Weighted clusters for the spin-1 bilinear-biquadratic model on the J₁–J₂–J₃ triangular lattice, J = (1, 0.4, 1), b = −1

Spins 1 sit on the infinite J₁–J₂–J₃ triangular lattice. Its 2D cell has one site (A), and A(1,0) is A shifted by (1,0) cells. Each cell's nine bonds form three symmetry classes:
class 1, J₁ = 1: A–A(1,0), A–A(0,1), A–A(1,−1) (first neighbours, making a connected net)
class 2, J₂ = 0.4: A–A(1,1), A–A(2,−1), A–A(1,−2) (second neighbours, making separate nets)
class 3, J₃ = 1: A–A(2,0), A–A(0,2), A–A(2,−2) (third neighbours, making separate nets)
H = Σ J [Sᵢ·Sⱼ + b (Sᵢ·Sⱼ)²] counts each bond once, with b = −1 and ħ = 1. Bound the ground-state energy per site, e.

Bounds are rounded outwards (lower ones down, upper ones up), and a tiny safety margin can shift even round values. Gaps and percentages come from the printed numbers.

Let c₁, c₂, c₃ be the means of ⟨S·S⟩ over each class and q₁, q₂, q₃ those of ⟨(S·S)²⟩ over each class. Then e = 3c₁ + 1.2 c₂ + 3c₃ − 3q₁ − 1.2 q₂ − 3q₃. One bond has S·S = −2, −1, 1 at total spin 0, 1, 2, with levels −6, −2, 0 in classes 1 and 3; −2.4, −0.8, 0 in class 2. Term by term, e ≥ −6 × 6 − 3 × 2.4 = −43.2000.

Any state bounds e from above. These repeat a unit along the given cell vectors, perhaps with commuting or disjoint gates on top, so that interval arithmetic can evaluate them on the infinite lattice.
optimized unit | repeated by | e ≤
one unentangled spin | (1,0) (0,1) | −14.4 + 10⁻⁶
one 10-site cluster | (4,−2) (1,2) | −15.1286
one 10-site cluster joined by three 3-site gates | (4,−2) (1,2) | −15.4068

For Anderson's cluster bound, spread one cell's total couplings, 3 for c₁, 1.2 for c₂, 3 for c₃, −3 for q₁, −1.2 for q₂ and −3 for q₃, over the matching terms in a cluster, to make an operator W. Averaged over its symmetry copies, ⟨W⟩ = e in the ground state, so e ≥ λ for its lowest eigenvalue λ. The weights can be tuned, and other terms added with weights that cancel over equivalent places, since neither changes that average. These are six of 50 clusters tried with tuned weights, each the best trade-off of bound and simplicity in its size range, except IV, picked as a weaker contrast:
I, a tetrahedron: A, A(1,0), A(−1,0), A(−1,2)
II, a 5-site simplex: A, A(1,0), A(−1,0), A(0,−1), A(1,−2)
III, a 6-site simplex with one of its 30 neighbours: A, A(1,0), A(−1,0), A(0,−1), A(1,−1), A(1,−2), A(−1,−2)
IV, A with six of its 18 neighbours: A, A(1,0), A(−1,0), A(0,1), A(0,−1), A(1,−1), A(−1,1)
V, a 5-site simplex with three of its 31 neighbours: A, A(1,0), A(−1,0), A(0,−1), A(1,−2), A(1,−1), A(−1,2), A(−1,−2)
VI, a 6-site simplex with three of its 30 neighbours: A, A(1,0), A(−1,0), A(0,−1), A(1,−1), A(1,−2), A(−1,2), A(−1,−2), A(3,−2)

The table has certified lower bounds on e, with the number of free weights in brackets. The gap is from a row's best bound to the best trial state's energy, relative to 5.8068, that state's depth below the infinite-temperature energy −9.6.
cluster | sites | bonds by class | equal weights | tuned weights | added pair terms | added four-site terms | gap | seconds
I | 4 | 2+1+3 | −24.1080 | −24.0001 (2) | none free | none free | 148% | <0.1
II | 5 | 5+2+3 | −20.4760 | −20.4003 (6) | none free | −20.4003 (7) | 86% | <0.1
III | 7 | 9+4+5 | −19.6945 | −18.8417 (16) | none free | −18.8366 (34) | 59% | 0.6
IV | 7 | 12+6+3 | −23.8880 | −23.8690 (2) | none free | none free | 146% | 0.1
V | 8 | 9+5+7 | −19.6768 | −18.5844 (18) | −18.5837 (20) | −18.5660 (66) | 54% | 7
VI | 9 | 9+6+9 | −19.0871 | −18.3251 (6) | none free | not run | 50% | 2
On VI, tuned weights close 21% of the gap from −19.0871 and added pair terms none. The 5 sites of II beat the 7 of IV by 3.4687.

Number the sites of VI from 1 to 9. Each row's terms share its weight evenly.
for | terms | equal weight | mean in a ground state of that W | tuned weight
c₁ | 1–2, 1–3, 2–5, 3–4, 4–6, 5–6 | 2 | −0.302 | 1.3
c₁ | 1–4, 1–5, 4–5 | 1 | −0.522 | 1.7
c₂ | 1–6, 2–4, 3–5 | 0.6 | −0.118 | 1.9
c₂ | 1–7, 4–8, 5–9 | 0.6 | −0.300 | −0.7
c₃ | 2–3, 2–6, 3–6 | 1 | −0.091 | 5.8
c₃ | 2–7, 2–9, 3–7, 3–8, 6–8, 6–9 | 2 | −0.690 | −2.8
q₁ | 1–2, 1–3, 2–5, 3–4, 4–6, 5–6 | −2 | 2.191 | −3.5
q₁ | 1–4, 1–5, 4–5 | −1 | 2.460 | 0.5
q₂ | 1–6, 2–4, 3–5 | −0.6 | 1.948 | −0.5
q₂ | 1–7, 4–8, 5–9 | −0.6 | 2.140 | −0.7
q₃ | 2–3, 2–6, 3–6 | −1 | 1.946 | 1.7
q₃ | 2–7, 2–9, 3–7, 3–8, 6–8, 6–9 | −2 | 2.498 | −4.7
Equal weights let c₃ be −0.690 on 2–7 but −0.091 on the equivalent 2–3. Tuning gives these two terms the weights −0.47 and 1.9, and both means become −0.361 in a mixture of the tuned W's lowest states. For total Sᶻ = 0, 1, 2, 3, 4, W's lowest levels are −18.3307, −18.3267, −18.2582, −18.1988, −17.4054, and no other sector goes below the least of them. With these rounded weights, interval Cholesky factorization proves W ≥ −18.3307, so e ≥ −18.3307. The table's −18.3251 comes from a separate certificate, with the weights tuned to seven decimals.

The best lower bound is the table's entry for VI with tuned weights, whose certificate isn't printed. So −18.3251 ≤ e ≤ −15.4068, which is 1.0068 to 3.9251 below the unentangled state's −14.4.
uncertified mean | optimum of cluster VI | best trial state | difference × coefficient in e
c₁ | −0.3098 | −0.1395 | 0.5109
c₂ | −0.1874 | −0.0023 | 0.2221
c₃ | −0.3613 | −0.1235 | 0.7134
q₁ | 2.2693 | 2.0722 | 0.5913
q₂ | 2.1289 | 1.9217 | 0.2486
q₃ | 2.2414 | 2.0308 | 0.6318
The last column adds up to 2.9181, which differs from cluster VI's gap of 2.9183 owing to rounding.

Retuning cluster V, without added terms, at other values of b gives these bounds, beside some of its uncertified means:
b | e ≥ | q₁ | q₂ | q₃
−1.75 | −30.9165 | 2.31 | 2.25 | 2.27
−1.5 | −26.8029 | 2.31 | 2.25 | 2.27
−1.25 | −22.6914 | 2.31 | 2.24 | 2.27
−0.75 | −14.4878 | 2.31 | 2.21 | 2.26
−0.5 | −10.4181 | 2.30 | 2.15 | 2.23
0 | −2.9859 | 1.59 | 1.45 | 1.65
Used as a trial state at another b, the original ground state has energy e + (3q₁ + 1.2 q₂ + 3q₃)(b + 1), which can't be below that row's bound. Since e ≤ −15.4068, b = 0 gives 3q₁ + 1.2 q₂ + 3q₃ ≥ (−2.9859 + 15.4068)/1 ≥ 12.420 and b = −1.75 gives 3q₁ + 1.2 q₂ + 3q₃ ≤ (−30.9165 + 15.4068)/(−0.75) ≤ 20.680.